The third gap of the optical superlattice 2 cos 4x − 4 cos 10x

An atom on the infinite line has H = −d²/dx² + V with V = 2 cos 4x − 4 cos 10x, of period π, in recoil units. Bound the gap between bands 3 and 4.

Bounds are rounded outwards (lower ones down, upper ones up). Percentages, and bounds on the gap for this V, come from the printed numbers.

V is even, so by Floquet theory gap n lies between the levels aₙ and bₙ that grow out of cos nx and sin nx. Here they are a₃ and b₃, of antiperiod π. Subdividing the period proves V ≥ v = −5.65, against −6 from the amplitudes alone.

a₃ is the second level among cos x, cos 3x, cos 5x, …, where
V cos x = cos 3x + cos 5x − 2 cos 9x − 2 cos 11x
V cos 3x = cos x − cos 7x − 2 cos 13x
V cos 5x = cos x − 2 cos 5x + cos 9x − 2 cos 15x
V cos 7x = −cos 3x + cos 11x − 2 cos 17x
V cos 9x = −2 cos x + cos 5x + cos 13x − 2 cos 19x
Twice the mean of f(H − E)g, for f and g up to cos 9x, is the matrix

  [1 − E, 1, 1, 0, −2]
  [1, 9 − E, 0, −1, 0]
  [1, 0, 23 − E, 0, 1]
  [0, −1, 0, 49 − E, 0]
  [−2, 0, 1, 0, 81 − E]

At E = 9.097 its pivots in Gaussian elimination (exact in sign) are −8.10, 0.0265, 13.5, 0.556 and −109. As two are negative, min–max gives a₃ < 9.097. On the omitted waves H − E ≥ q² + v − E, where q ≥ 11 is the wave number. So the Schur complement is at least the matrix minus Σ uuᵀ/(q² + v − E), with u each wave's column of couplings. For the lower bound take E = 9.07:

omitted | u | denominator
cos 11x | (−2, 0, 0, 1, 0) | 121 − 5.65 − 9.07 = 106.28
cos 13x | (0, −2, 0, 0, 1) | 169 − 5.65 − 9.07 = 154.28
cos 15x | (0, 0, −2, 0, 0) | 225 − 5.65 − 9.07 = 210.28
cos 17x | (0, 0, 0, −2, 0) | 289 − 5.65 − 9.07 = 274.28
cos 19x | (0, 0, 0, 0, −2) | 361 − 5.65 − 9.07 = 346.28

The entries that change are
(1, 1): −8.07 − 4/106.28 ≈ −8.10764
(1, 4): 0 + 2/106.28 ≈ 0.01882
(2, 2): −0.07 − 4/154.28 ≈ −0.09593
(2, 5): 0 + 2/154.28 ≈ 0.01296
(3, 3): 13.93 − 4/210.28 ≈ 13.91098
(4, 4): 39.93 − 1/106.28 − 4/274.28 ≈ 39.90601
(5, 5): 71.93 − 1/154.28 − 4/346.28 ≈ 71.91197

The pivots become −8.11, 0.0274, 13.5, 2.10 and 30.6. As only one is negative, a₃ ≥ 9.07.

b₃ is the second level among sin x, sin 3x, sin 5x, …, where
V sin x = −sin 3x + sin 5x + 2 sin 9x − 2 sin 11x
V sin 3x = −sin x + 3 sin 7x − 2 sin 13x
V sin 5x = sin x + 2 sin 5x + sin 9x − 2 sin 15x
V sin 7x = 3 sin 3x + sin 11x − 2 sin 17x
V sin 9x = 2 sin x + sin 5x + sin 13x − 2 sin 19x
Up to sin 9x the matrix is

  [1 − E, −1, 1, 0, 2]
  [−1, 9 − E, 0, 3, 0]
  [1, 0, 27 − E, 0, 1]
  [0, 3, 0, 49 − E, 0]
  [2, 0, 1, 0, 81 − E]

At E = 8.901 its pivots are −7.90, 0.226, 18.2, 0.0433 and −174. As two are negative, b₃ < 8.901. For the lower bound take E = 8.874:

omitted | u | denominator
sin 11x | (−2, 0, 0, 1, 0) | 121 − 5.65 − 8.874 = 106.476
sin 13x | (0, −2, 0, 0, 1) | 169 − 5.65 − 8.874 = 154.476
sin 15x | (0, 0, −2, 0, 0) | 225 − 5.65 − 8.874 = 210.476
sin 17x | (0, 0, 0, −2, 0) | 289 − 5.65 − 8.874 = 274.476
sin 19x | (0, 0, 0, 0, −2) | 361 − 5.65 − 8.874 = 346.476

The entries that change are
(1, 1): −7.874 − 4/106.476 ≈ −7.911567
(1, 4): 0 + 2/106.476 ≈ 0.018784
(2, 2): 0.126 − 4/154.476 ≈ 0.100106
(2, 5): 0 + 2/154.476 ≈ 0.012947
(3, 3): 18.126 − 4/210.476 ≈ 18.106995
(4, 4): 40.126 − 1/106.476 − 4/274.476 ≈ 40.102035
(5, 5): 72.126 − 1/154.476 − 4/346.476 ≈ 72.107982

The pivots become −7.91, 0.227, 18.2, 0.276 and 38.0. As only one is negative, b₃ ≥ 8.874.

So 0.169 ≤ a₃ − b₃ ≤ 0.223. With other numbers of waves in each sector:

waves | b₃ | a₃ | uncertainty/gap | time
2 | [8.83, 9.13] | [9.065, 9.124] | 183% | 3 ms
3 | [8.83, 9.13] | [9.066, 9.123] | 182% | 6 ms
4 | [8.874, 8.902] | [9.070, 9.098] | 29% | 2 ms
5 | [8.874, 8.901] | [9.070, 9.097] | 28% | 2 ms
6 | [8.874, 8.901] | [9.070, 9.097] | 28% | 2 ms
7 | [8.875686, 8.875783] | [9.0715013, 9.0715096] | 0.054% | 7 ms
8 | [8.875686, 8.875782] | [9.0715013, 9.0715078] | 0.052% | 8 ms
9 | [8.8756888, 8.8756902] | [9.0715014, 9.0715029] | 0.0015% | 3 ms
10 | [8.8756888, 8.8756901] | [9.0715014, 9.0715028] | 0.0014% | 11 ms
11 | [8.8756888, 8.8756901] | [9.0715014, 9.0715027] | 0.0013% | 3 ms
12 | [8.87568888, 8.87568890] | [9.07150149, 9.07150151] | 2.0×10⁻⁵% | 3 ms

The gap therefore lies in [0.19581259, 0.19581263].

No sum of the steps 4 and 10 takes wave number −3 to 3, so this gap opens only through scattering that includes a backward step.

Changing one amplitude:

amplitude of cos 10x | a₃ − b₃
4 | [−0.196, −0.195]
0 | 0, as the period shortens
−2 | [0.0983, 0.0984]
−4 | [0.195, 0.196]
−8 | [0.385, 0.386]
−12 | [0.563, 0.564]